Density-matrix conditions for a 10-site piece of the triangular lattice in the attractive Hubbard model

The sites, with one orbital each, lie on a triangular grid:

 1   2   3   4   5   6
   7   8       9  10

The 15 nearest-neighbour bonds are 1–2–3–4–5–6, 7–8, 9–10, 1–7, 2–7, 2–8, 3–8, 4–9, 5–9, 5–10 and 6–10. The Hamiltonian is H = −t Σ hᵢⱼ + U Σ nᵢ↑nᵢ↓, where hᵢⱼ = Σσ (c†ᵢσ cⱼσ + h.c.) hops along a bond. Here t = 1 and U = −4, so energies are in units of t.

We bound E₀, the lowest energy of this finite lattice model with 11 electrons and any spin, by minimizing ⟨H⟩ under conditions that every two-electron density matrix obeys. The dual solutions are verified in interval arithmetic.

Bounds are rounded outwards (lower ones down, upper ones up). Gaps, gains and their percentages come from the printed numbers.

The one-electron levels are −3.104, −2.841, −1.062, −0.352, 0.298, 0.647, 1.293, 1.546, 1.575 and 2, so 11 free electrons leave an open shell, with one in the orbital at 0.647. The best determinant found gives E₀ ≤ −26.832 and a Lanczos vector of spin 1/2 over 52,920 determinants gives E₀ ≤ −28.129, a correlation energy of 1.297.

Averaged over spin rotations and the symmetry (1↔6, 2↔5, 3↔4, 7↔10, 8↔9), the one- and two-electron density matrices have 1355 distinct entries, which fix ⟨H⟩ and are tied by ⟨Σnᵢ⟩ = 11 and ⟨c†c(Σnᵢ − 11)⟩ = 0. Condition D asks for ⟨A†A⟩ ≥ 0 for every combination A of products cc, which gives blocks of 55 singlet and 45 triplet pairs. Alone, it lets all 55 electron pairs take the ground state of two electrons with the one-body terms divided by 10. That energy is at least −4.0339 for a singlet and −0.5945 for a triplet, so E₀ ≥ 55×(−4.0339) = −221.8645. This puts 2.33 electrons in one orbital.

Q does the same for c†c†, and G for c†c less a constant, with 100 charge and 100 spin operators. T1 and T2 ask for ⟨A†A + AA†⟩ ≥ 0 with A made of ccc or of c†cc, in which three-electron terms cancel. Here their terms lie on at most two sites or on one of the 20 connected triples. Symmetry splits the blocks further.

conditions | largest block | seconds | E₀ ≥ | gap/correlation energy
DQ | 30 | 1.6 | −149.393 | 9350%
DG | 50 | 3.3 | −29.644 | 117%
DQG | 50 | 3.1 | −29.358 | 95%
DQG + T1 | 65 | 4.6 | −29.291 | 90%
DQG + T2 terms within a bond | 50 | 3.4 | −29.341 | 93%
DQG + T2 terms on any two sites | 140 | 5.1 | −29.179 | 81%
DQG + T1 + T2 | 200 | 13 | −29.046 | 71%

The optima found violate the missing conditions by these lowest eigenvalues, for A with a unit vector of coefficients over distinct products of spin orbitals.

optimum | Q (singlet, triplet) | G (charge, spin) | T1 (spin ½, 3/2) | T2 (spin ½, 3/2)
D | −1.3, −1.3 | −10, −10 | −2.1, −1.2 | −10, −10
DQ | imposed | −3.5, −3.5 | −0.49, −0.48 | −3.5, −3.5
DG | −0.12, −0.039 | imposed | −0.057, −0.011 | −0.099, −0.058
DQG | imposed | imposed | −0.045, −0.014 | −0.053, −0.038
DQG + T1 | imposed | imposed | imposed | −0.038, −0.029

A most violated T2 operator at the DQG optimum has 1%, 62% and 37% of its weight on one, two and three sites. Of the 0.312 that T1 and T2 gain together, T1 alone brings 21% and T2 within bonds 5%. Taking one block out of DQG lowers its unrounded bound by 119.547 for G's spin block, 0.103 for Q's singlets, 0.048 for G's charge block, 0.022 for D's singlets, 0.005 for Q's triplets and 0.002 for D's triplets. Some of the uncertified optimal moments compare with the symmetry-averaged trial state's as follows.

moment | DQ | DQG | all five | trial state
⟨n₁⟩ | 1.081 | 1.474 | 1.491 | 1.544
⟨n₂⟩ | 1.113 | 0.662 | 0.644 | 0.565
⟨n₃⟩ | 1.122 | 1.242 | 1.246 | 1.296
⟨n₇⟩ | 1.095 | 1.033 | 1.004 | 0.956
⟨n₈⟩ | 1.089 | 1.089 | 1.115 | 1.139
⟨n₁↑n₁↓⟩ | 3.743 | 0.664 | 0.669 | 0.679
⟨n₂↑n₂↓⟩ | 3.630 | 0.228 | 0.208 | 0.142
⟨n₃↑n₃↓⟩ | 3.615 | 0.523 | 0.515 | 0.489
⟨n₇↑n₇↓⟩ | 3.692 | 0.427 | 0.404 | 0.334
⟨n₈↑n₈↓⟩ | 3.710 | 0.446 | 0.452 | 0.434
⟨h₁₂⟩ | 0.137 | 0.812 | 0.800 | 0.808
⟨h₁₇⟩ | 0.157 | 0.652 | 0.666 | 0.706
⟨h₂₃⟩ | 0.138 | 0.789 | 0.780 | 0.810
⟨h₂₇⟩ | 0.183 | 0.597 | 0.620 | 0.660
⟨h₂₈⟩ | 0.174 | 0.707 | 0.703 | 0.728
⟨S₁·S₂⟩ | −0.009 | −0.042 | −0.045 | −0.046
⟨S₁·S₇⟩ | −0.011 | −0.038 | −0.040 | −0.040
⟨S₂·S₃⟩ | −0.009 | −0.039 | −0.043 | −0.041
⟨S₂·S₇⟩ | −0.015 | −0.029 | −0.034 | −0.032
natural occupation 5 | 1.023 | 1.596 | 1.557 | 1.738
natural occupation 6 | 1.000 | 1.037 | 0.992 | 0.942
natural occupation 7 | 1.000 | 0.306 | 0.337 | 0.252

As U varies, the first three rungs give these lower bounds.

U | best determinant | trial spin | E₀ ≤ | DQ | DG | DQG | last gap/correlation energy
−4 | −26.832 | 1/2 | −28.129 | −149.393 | −29.644 | −29.358 | 95%
1 | −10.412 | 1/2 | −10.552 | −11.043 | −10.675 | −10.630 | 56%
2 | −7.401 | 1/2 | −7.956 | −9.261 | −8.406 | −8.251 | 53%
4 | −2.322 | 1/2 | −3.702 | −6.441 | −5.011 | −4.590 | 64%
8 | 3.525 | 1/2 | 2.370 | −1.750 | −0.410 | 0.741 | 141%
16 | 12.315 | 1/2 | 11.711 | 6.744 | 5.959 | 9.539 | 360%